Bounds at every coupling for a Coulomb-plus-quadratic potential in three dimensions

A particle in three dimensions has H = −∇² + V with V = −2/r + gr² (ħ²/2m = 1). E₀ is its lowest energy with angular momentum ℓ = 3. Enclose E₀ for every g > 0 between two values of a single function.

Bounds are rounded outwards (lower ones down, upper ones up). Percentage gaps come from the rounded numbers as printed.

Writing ψ = r³Yf(r), with Y a spherical harmonic, makes f a radial function in 9 dimensions, with ∇²f = f″ + 8f′/r and weight r⁸.

With s = 1/⟨1/r⟩, the square ‖f′ + af‖² ≥ 0 at the best a puts the kinetic energy at or above 16/s², and ⟨r²⟩ ≥ s². So E₀ ≥ ε(g), the minimum of Φ(s) = gs² − 2/s + 16/s². Setting Φ′ = 0 gives
  g = 16/s⁴ − 1/s³ and ε = 32/s² − 3/s
which is the global minimum, as Φ(t) − ε = (t − s)²[16/s² + g(t² + 2st)]/t².

The state f = e^(−ar) with a = 4/s saturates the first inequality, but has ⟨r²⟩ = 45/(2a²) = 45s²/32. So ε(g) ≤ E₀ ≤ ε(45g/32), and as g → ∞ the ratio of the bounds tends to (45/32)^(1/2) ≈ 1.19. At g = 1/10, 1 and 10, Φ is least near s = 3.353, 1.937 and 1.105, and at 45/32 times those couplings near 3.095, 1.783 and 1.016.

At three couplings, the last bounds on E₀ and their gap as a share of the kinetic energy are
g | lower | upper | numerical (uncertified) | kinetic energy (uncertified) | gap
1/10 | 1.95 | 2.38 | 2.25 | 1.59 | 27%
1 | 6.98 | 8.39 | 7.95 | 4.78 | 29%
10 | 23.5 | 28.1 | 26.6 | 14.7 | 31%